Three-index conditions on a few orbitals: cyclopropenethione (C₃H₂S), (10e, 10o)

The model geometry is planar C2v, with these bond lengths in Å: C1–S 1.62; C1–C2, C1–C3 1.43; C2–C3 1.33; C2–H1, C3–H2 1.09. Angle: H1–C2–C1 151°. H is the Coulomb Hamiltonian of 10 electrons in the 10 natural orbitals of a ¹A₁ CASSCF/cc-pVDZ solution, with 13 inner orbitals (8 a₁, 1 b₁, 4 b₂) kept full. This finite model is defined by its integrals in double precision, and its lower bounds say nothing about the continuum.

Orbitals (C2v labels; main atomic weights):
1 (a₁): σ(C–H); H 1s 41%, C2/C3 2p 35%
2 (b₂): σ(C–H); H 1s 42%, C2/C3 2p 36%
3 (a₁): σ(C1–S); S 3p 51%, C1 2p 24%
4 (b₁): π(C1–S); S 3p 46%, C1 2p 40%
5 (b₁): π(C2–C3); C2/C3 2p 73%, S 3p 26%
6 (a₂): π*(C2–C3); C2/C3 2p 100%
7 (b₁): π*(C–S, C–C); C1 2p 56%, S 3p 28%
8 (a₁): σ*(C1–S); S 3p 46%, C1 2s 22%
9 (a₁): σ*(C–H); H 1s 56%, C2/C3 2s 23%
10 (b₂): σ*(C–H); H 1s 55%, C2/C3 2p 22%

The determinant Φ with occupations |2222200000⟩ lies at −512.2031 hartree. E is H's lowest singlet eigenvalue, in millihartree (mEh) from there, and −E will be called the correlation energy. On which orbitals must T1 and T2′ be imposed to mend the DQG lower bound?

Energy bounds are rounded outwards (lower ones down, upper ones up). The gaps and percentages that follow come from the printed numbers.

⟨H⟩ is linear in the one- and two-electron density matrices (the moments), so its minimum under conditions that every state obeys is a lower bound, here certified in interval arithmetic. The minimizing moments are called the optimum. With annihilators a, occupations n = a†a and their total N, ⟨B†B⟩ ≥ 0 for any linear combination B of monomials aa (D), a†a† (Q) or a†a (G). For aaa (T1) or a†aa (T2), the three-electron terms cancel in ⟨B†B + BB†⟩ ≥ 0. T2′ is ⟨B†B + CC†⟩ ≥ 0, where C is of type a†aa and B adds single annihilators to it. The moments are spin-invariant, and obey the sum rules ⟨X(N − 10)⟩ = ⟨XS_z⟩ = 0 for X = 1 or a†a.

Full CI (4,960 ¹A₁ functions) gives a state Ψ with the leading weights |2222200000⟩ 0.917, |2222020000⟩ 0.020, |2220202000⟩ 0.010, |2211201100⟩ 0.010, |1122200011⟩ 0.0072, |2221120000⟩ 0.0051 and occupations 1.981, 1.981, 1.973, 1.955, 1.937, 0.060, 0.052, 0.025, 0.019, 0.018. Ψ proves E ≤ −104.780 and is numerically exact, so a lower bound's gap to that is its own slack. DQG gives E ≥ −117.65 in 1.1 s, a gap of 12.87 mEh, or 12% of the correlation energy.

Restricted to k orbitals, T1 and T2′ are matrices with one row for each operator, or k(2k² − k + 1) spin-adapted rows. The DQG optimum, with (uncertified) occupations 1.978, 1.978, 1.970, 1.946, 1.921, 0.074, 0.060, 0.029, 0.022, 0.021, violates them by over 10⁻⁵ on 9 of the 45 pairs, 74 of the 120 triples and 196 of the 210 quadruples of orbitals. An eigenvalue is the least value of a condition's mean square over B with coefficients of norm 1. Each line below adds the conditions on one of the most violated sets to DQG, or on all sets of a size at once, as separate matrices.
orbitals | rows | lowest eigenvalue | E ≥ | DQG gap closed
{8,10} | 14 | −0.0016 | −117.65 | 0%
{9,10} | 14 | −0.0014 | −117.64 | 0.1%
{4,5,7} | 48 | −0.010 | −116.63 | 7.9%
{5,6,7} | 48 | −0.0097 | −117.48 | 1.3%
{4,6,7} | 48 | −0.0087 | −117.46 | 1.5%
{4,5,6,7} | 116 | −0.020 | −115.92 | 13%
{3,4,6,7} | 116 | −0.011 | −117.44 | 1.6%
{3,5,6,7} | 116 | −0.011 | −117.46 | 1.5%
{4,6,7,8} | 116 | −0.011 | −117.44 | 1.6%
all pairs | 630 | – | −117.60 | 0.4%
all triples | 5760 | – | −115.72 | 15%

Now grow the best of those quadruples, 4 [π(C1–S)], 5 [π(C2–C3)], 6 [π*(C2–C3)] and 7 [π*(C–S, C–C)], by adding each time the orbital that exposes the lowest eigenvalue. The DQG optimum violates T1 on the set. For B = a₇↑a₅↑a₄↑ (braces are anticommutators), {B†, B} = n₄↑n₅↑n₇↑ + (1−n₄↑)(1−n₅↑)(1−n₇↑) = 1 − n₄↑ − n₅↑ − n₇↑ + n₄↑n₅↑ + n₄↑n₇↑ + n₅↑n₇↑ has the mean 0.002 in Ψ, but −0.007 in that optimum.
The DQG optimum violates T2′ on the set. Take B₁ = a†₅↓a₇↑a₆↓ and B₂ = a†₆↑a₇↑a₄↑.
rounded mean of | Ψ | DQG
{B₁†, B₁} = (1−n₅↓)n₆↓n₇↑ + n₅↓(1−n₆↓)(1−n₇↑) = n₅↓ − n₅↓n₆↓ − n₅↓n₇↑ + n₆↓n₇↑ | 0.944 | 0.968
{B₂†, B₂} = n₄↑(1−n₆↑)n₇↑ + (1−n₄↑)n₆↑(1−n₇↑) | 0.011 | −0.001
{B₁†, B₂} = [n₇↑ + (1−n₇↑)]a†₆↑a†₆↓a₅↓a₄↑ = a†₆↑a†₆↓a₅↓a₄↑ | −0.051 | −0.063
The last column's −0.001 for B₂ is already impossible, and the cross term makes it worse. For B = B₁ + 10B₂, ⟨B†B + BB†⟩ = 0.968 − 100×0.001 − 20×0.063 = −0.392, against 1.024 in Ψ. With 116 rows on {4,5,6,7} (0.9 s), E ≥ −115.92: 13% of the DQG gap is closed.

Adding orbital 1, 2, 3, 8, 9 or 10 would expose an eigenvalue of −0.0015, −0.0033, −0.0033, −0.0057, −0.00023 or −0.0012, so 8 [σ*(C1–S)] is next. The previous optimum violates T1 on the enlarged set. Take B₁ = a₅↓a₅↑a₄↑, B₂ = a₇↓a₇↑a₅↑, B₃ = a₈↓a₈↑a₄↑ and B₄ = a₇↓a₇↑a₄↑, with {B₂†, B₃} = 0.
rounded mean of | Ψ | optimum
{B₁†, B₁} = n₄↑n₅↑n₅↓ + (1−n₄↑)(1−n₅↑)(1−n₅↓) = 1 − n₄↑ − n₅↑ − n₅↓ + n₄↑n₅↑ + n₄↑n₅↓ + n₅↑n₅↓ | 0.94448 | 0.94123
{B₂†, B₂} = n₅↑n₇↑n₇↓ + (1−n₅↑)(1−n₇↑)(1−n₇↓) | 0.03924 | 0.03837
{B₃†, B₃} = n₄↑n₈↑n₈↓ + (1−n₄↑)(1−n₈↑)(1−n₈↓) | 0.02094 | 0.02198
{B₄†, B₄} = n₄↑n₇↑n₇↓ + (1−n₄↑)(1−n₇↑)(1−n₇↓) | 0.00926 | 0.01087
{B₁†, B₂} = −[n₅↑ + (1−n₅↑)]a†₄↑a†₅↓a₇↓a₇↑ = −a†₄↑a†₅↓a₇↓a₇↑ | −0.03901 | −0.03111
{B₁†, B₃} = [n₄↑ + (1−n₄↑)]a†₅↑a†₅↓a₈↓a₈↑ = a†₅↑a†₅↓a₈↓a₈↑ | −0.00534 | −0.00322
{B₁†, B₄} = [n₄↑ + (1−n₄↑)]a†₅↑a†₅↓a₇↓a₇↑ = a†₅↑a†₅↓a₇↓a₇↑ | −0.04940 | −0.07330
{B₂†, B₄} = [n₇↑n₇↓ − (1−n₇↑)(1−n₇↓)]a†₅↑a₄↑ = −(1 − n₇↑ − n₇↓)a†₅↑a₄↑ | 0.01460 | 0.01254
{B₃†, B₄} = [n₄↑ + (1−n₄↑)]a†₈↑a†₈↓a₇↓a₇↑ = a†₈↑a†₈↓a₇↓a₇↑ | 0.00566 | 0.00782
For B = B₁ − 4B₂ − 5B₃ + 14B₄, the last column gives ⟨B†B + BB†⟩ = 0.94123 + 16×0.03837 + 25×0.02198 + 196×0.01087 + 8×0.03111 + 10×0.00322 − 28×0.07330 − 112×0.01254 − 140×0.00782 = −0.03543, against 0.46546 in Ψ.
The previous optimum violates T2′ on the enlarged set. Take B₁ = a†₈↓a₆↑a₄↓, B₂ = a†₈↓a₆↑a₅↓ and B₃ = a†₈↑a₆↑a₅↑.
rounded mean of | Ψ | optimum
{B₁†, B₁} = n₄↓n₆↑(1−n₈↓) + (1−n₄↓)(1−n₆↑)n₈↓ = n₈↓ + n₄↓n₆↑ − n₄↓n₈↓ − n₆↑n₈↓ | 0.0285 | 0.0222
{B₂†, B₂} = n₅↓n₆↑(1−n₈↓) + (1−n₅↓)(1−n₆↑)n₈↓ | 0.0055 | 0.0029
{B₃†, B₃} = n₅↑n₆↑(1−n₈↑) + (1−n₅↑)(1−n₆↑)n₈↑ | 0.0051 | 0.0023
{B₁†, B₂} = [n₆↑(1−n₈↓) − (1−n₆↑)n₈↓]a†₄↓a₅↓ = (n₆↑ − n₈↓)a†₄↓a₅↓ | −0.0094 | −0.0084
{B₁†, B₃} = −[n₆↑ + (1−n₆↑)]a†₄↓a†₈↑a₈↓a₅↑ = −a†₄↓a†₈↑a₈↓a₅↑ | 0.0004 | −0.0008
{B₂†, B₃} = −[n₆↑ + (1−n₆↑)]a†₅↓a†₈↑a₈↓a₅↑ = −a†₅↓a†₈↑a₈↓a₅↑ | −0.0001 | −0.0016
For B = B₁ + 2B₂ + B₃, the last column gives ⟨B†B + BB†⟩ = 0.0222 + 4×0.0029 + 0.0023 − 4×0.0084 − 2×0.0008 − 4×0.0016 = −0.0055, against 0.0184 in Ψ. With 230 rows on {4,5,6,7,8} (1.4 s), E ≥ −115.63: 16% of the DQG gap is closed.

Adding orbital 1, 2, 3, 9 or 10 would expose an eigenvalue of −0.0025, −0.0040, −0.0060, −0.00056 or −0.0014, so 3 [σ(C1–S)] is next. The previous optimum violates T1 on the enlarged set. Take B₁ = a₈↑a₅↑a₃↑ and B₂ = a₇↑a₅↑a₄↑.
rounded mean of | Ψ | optimum
{B₁†, B₁} = n₃↑n₅↑n₈↑ + (1−n₃↑)(1−n₅↑)(1−n₈↑) = 1 − n₃↑ − n₅↑ − n₈↑ + n₃↑n₅↑ + n₃↑n₈↑ + n₅↑n₈↑ | 0.0008 | 0.0005
{B₂†, B₂} = n₄↑n₅↑n₇↑ + (1−n₄↑)(1−n₅↑)(1−n₇↑) | 0.0019 | 0.0000
{B₁†, B₂} = [n₅↑ + (1−n₅↑)]a†₃↑a†₈↑a₇↑a₄↑ = a†₃↑a†₈↑a₇↑a₄↑ | −0.0010 | −0.0017
In the last column B₂ has a mean square of about zero, which by Cauchy–Schwarz leaves no room for such a cross term. For B = B₁ + B₂, ⟨B†B + BB†⟩ = 0.0005 + 0.0000 − 2×0.0017 = −0.0029, against 0.0007 in Ψ.
The previous optimum violates T2′ on the enlarged set. Take B₁ = a†₃↓a₇↑a₃↑ and B₂ = a†₄↓a₈↑a₃↑.
rounded mean of | Ψ | optimum
{B₁†, B₁} = n₃↑(1−n₃↓)n₇↑ + (1−n₃↑)n₃↓(1−n₇↑) = n₃↓ − n₃↑n₃↓ + n₃↑n₇↑ − n₃↓n₇↑ | 0.0081 | 0.0077
{B₂†, B₂} = n₃↑(1−n₄↓)n₈↑ + (1−n₃↑)n₄↓(1−n₈↑) | 0.0020 | 0.0014
{B₁†, B₂} = −[n₃↑ + (1−n₃↑)]a†₄↓a†₇↑a₈↑a₃↓ = −a†₄↓a†₇↑a₈↑a₃↓ | 0.0036 | 0.0058
In the last column the cross term's size exceeds the Cauchy–Schwarz limit √(0.0077×0.0014) = 0.0033. For B = B₁ − B₂, ⟨B†B + BB†⟩ = 0.0077 + 0.0014 − 2×0.0058 = −0.0025, against 0.0029 in Ψ. With 402 rows on {3,4,5,6,7,8} (1.8 s), E ≥ −112.77: 38% of the DQG gap is closed.

Adding orbital 1, 2, 9 or 10 would expose an eigenvalue of −0.0039, −0.0031, −0.0036 or −0.0015, so 1 [σ(C–H)] is next. With 644 rows on {1,3,4,5,6,7,8} (3.0 s), E ≥ −112.31: 41% of the DQG gap is closed.

Adding orbital 2, 9 or 10 would expose an eigenvalue of −0.0042, −0.0042 or −0.0044, so 10 [σ*(C–H)] is next. With 968 rows on {1,3,4,5,6,7,8,10} (5.2 s), E ≥ −111.61: 47% of the DQG gap is closed.

Adding orbital 2 or 9 would expose an eigenvalue of −0.0058 or −0.0060, so 9 [σ*(C–H)] is next. With 1,386 rows on {1,3,4,5,6,7,8,9,10} (11 s), E ≥ −110.27: 57% of the DQG gap is closed.

Orbital 2 [σ(C–H)] comes last. With 1,910 rows on {1,2,3,4,5,6,7,8,9,10} (21 s), E ≥ −105.073: 98% of the DQG gap is closed, and 0.293 mEh (0.28% of the correlation energy) is left.

Leaving one orbital out loses part of the full gain, from DQG to T1 and T2′ on all orbitals:
orbital | occupation in Ψ | E ≥ | share of the full gain lost
1 [σ(C–H)] | 1.981 | −110.31 | 42%
2 [σ(C–H)] | 1.981 | −110.27 | 41%
3 [σ(C1–S)] | 1.973 | −108.51 | 27%
4 [π(C1–S)] | 1.955 | −111.07 | 48%
5 [π(C2–C3)] | 1.937 | −112.40 | 58%
6 [π*(C2–C3)] | 0.060 | −110.56 | 44%
7 [π*(C–S, C–C)] | 0.052 | −111.10 | 48%
8 [σ*(C1–S)] | 0.025 | −107.83 | 22%
9 [σ*(C–H)] | 0.019 | −109.65 | 36%
10 [σ*(C–H)] | 0.018 | −109.59 | 36%

So 9 of the 10 orbitals, with 73% of the rows, bring 59% of what all 10 gain.